Ground-state energy of soft matter in 4 dimensions with the double-Gaussian potential exp(−1.5r²) − 0.5 exp(−3r²)

Identical classical particles lie in 4 dimensions at mean density 1, with the pair energy v(r) = exp(−1.5r²) − 0.5 exp(−3r²). They may coincide. Bound e₀, the infimum of the energy per particle e over all periodic configurations, with any cell and any number of particles in it.

Bounds are rounded outwards (lower ones down, upper ones up). Unless stated otherwise, gaps come from the printed bounds.

Poisson summation gives, for any smooth and rapidly falling radial h,
e = [ĥ(0) − h(0)]/2 + ½ Σ n (v − h)(r) + ½ Σ m ĥ(k),
where n is the mean number of partners at distance r, m ≥ 0 is the Bragg intensity at |k| > 0 (1 for each reciprocal vector of a lattice), and transforms use exp(−2πik·x). The first term is Cohn and Kumar's bound if h ≤ v and ĥ ≥ 0. Numerically v̂(0) = 3.8382, and v̂ dips to −0.017 at k = 0.92, so h = v isn't allowed. The D₄ crystal has its first Bragg shell at 1.189, and putting that at the dip would take (1.189/0.92)⁴ = 2.8 particles per site.

The best trial crystal from a wider scan, and four of its rivals, with each pair on a site costing v(0) = 0.5. Both v and e use the unrounded r, and e covers all shells, with the tail bounded.
crystal | per site | first three r (n) on other sites | v(r) | e, at most
D₄ | 3 | 1.565 (72), 2.213 (72), 2.711 (288) | 0.0250, 0.000643, 1.63×10⁻⁵ | 1.4273
D₄ | 4 | 1.682 (96), 2.378 (96), 2.913 (384) | 0.0143, 0.000206, 2.97×10⁻⁶ | 1.4453
A₄* | 3 | 1.439 (30), 1.763 (60), 2.276 (60) | 0.0437, 0.00940, 0.000422 | 1.4522
A₄ | 3 | 1.522 (60), 2.152 (90), 2.636 (180) | 0.0305, 0.000958, 2.97×10⁻⁵ | 1.4605
A₄* | 4 | 1.547 (40), 1.894 (80), 2.446 (80) | 0.0272, 0.00458, 0.000127 | 1.4839

A certificate of degree 3. With x = 0.6πr² and y = πk²/0.6, the transform takes x, x², x³ times e⁻ˣ to 2 − y, 6 − 6y + y², 24 − 36y + 12y² − y³ times 0.6^(−2) e⁻ʸ. So
h = (0.4995 + 0.1379x + 0.08891x² − 0.005376x³) e⁻ˣ has
ĥ = 0.6^(−2) (1.179736 − 0.477824y + 0.024398y² + 0.005376y³) e⁻ʸ.
Interval arithmetic proves h ≤ v and ĥ ≥ 0. It's nearly tight at r = 0 (v = 0.5000, h = 0.4995), r = 1.71 (v = 0.01237, h = 0.01236) and k = 0.9 (ĥ = 8.7×10⁻⁵). With ĥ(0) = 3.2770 it gives e₀ ≥ 1.388.

Higher degrees, verified in the same way, with the best of five widths. Gaps are relative to the correlation energy, 0.4918, by which the upper bound undercuts the 1.9191 of uncorrelated particles. The shells (uncertified) are the first with a weight over 0.001 in the relaxed optimum, the cheapest n, m ≥ 0 that obey Poisson's formula to that degree. No configuration need have them.
degree | x/πr² | r (n) | k (m) | lower bound | gap | seconds (for that width)
3 | 0.6 | 0 (2.63), 1.709 (119) | 0.895 (31.7) | 1.3910 | 7.4% | 0.05
7 | 0.6 | 0 (2.34), 1.632 (90.2), 2.641 (370) | 0.893 (27), 1.44 (105) | 1.4124 | 3.0% | 0.07
15 | 0.4 | 0 (2.3), 1.622 (87.3), 2.552 (255) | 0.893 (26.5), 1.406 (78.1) | 1.4149 | 2.5% | 0.1
27 | 0.8 | 0 (2.3), 1.622 (87.1), 2.547 (250) | 0.893 (26.4), 1.403 (75.8) | 1.4150 | 2.5% | 0.2
41 | 0.8 | 0 (2.3), 1.622 (87.2), 2.548 (250) | 0.893 (26.4), 1.403 (75.7) | 1.4150 | 2.5% | 0.3
So 1.4150 ≤ e₀ ≤ 1.4273.

The gap, from unrounded values, shell by shell in the best trial state:
shell | n or m | share of gap
r = 0 | 2 | under 0.1%
r = 1.565 | 72 | 25.7%
r = 2.213 | 72 | 42.3%
k = 0.904 | 24 | 3.0%
k = 1.278 | 24 | 19.1%
k = 1.565 | 96 | 4.6%
Farther shells supply 5.3%.

The last h also proves e₀ ≥ 1.665ρ − 0.25 at every density ρ. If no two particles are closer than r₀, h ≤ v is only needed beyond it, and degree 41 gives e ≥ 1.4167 for r₀ = 0.05, e ≥ 1.4216 for r₀ = 0.1 and e ≥ 1.4399 for r₀ = 0.2. So no configuration that keeps all particles 0.2 apart can reach e₀.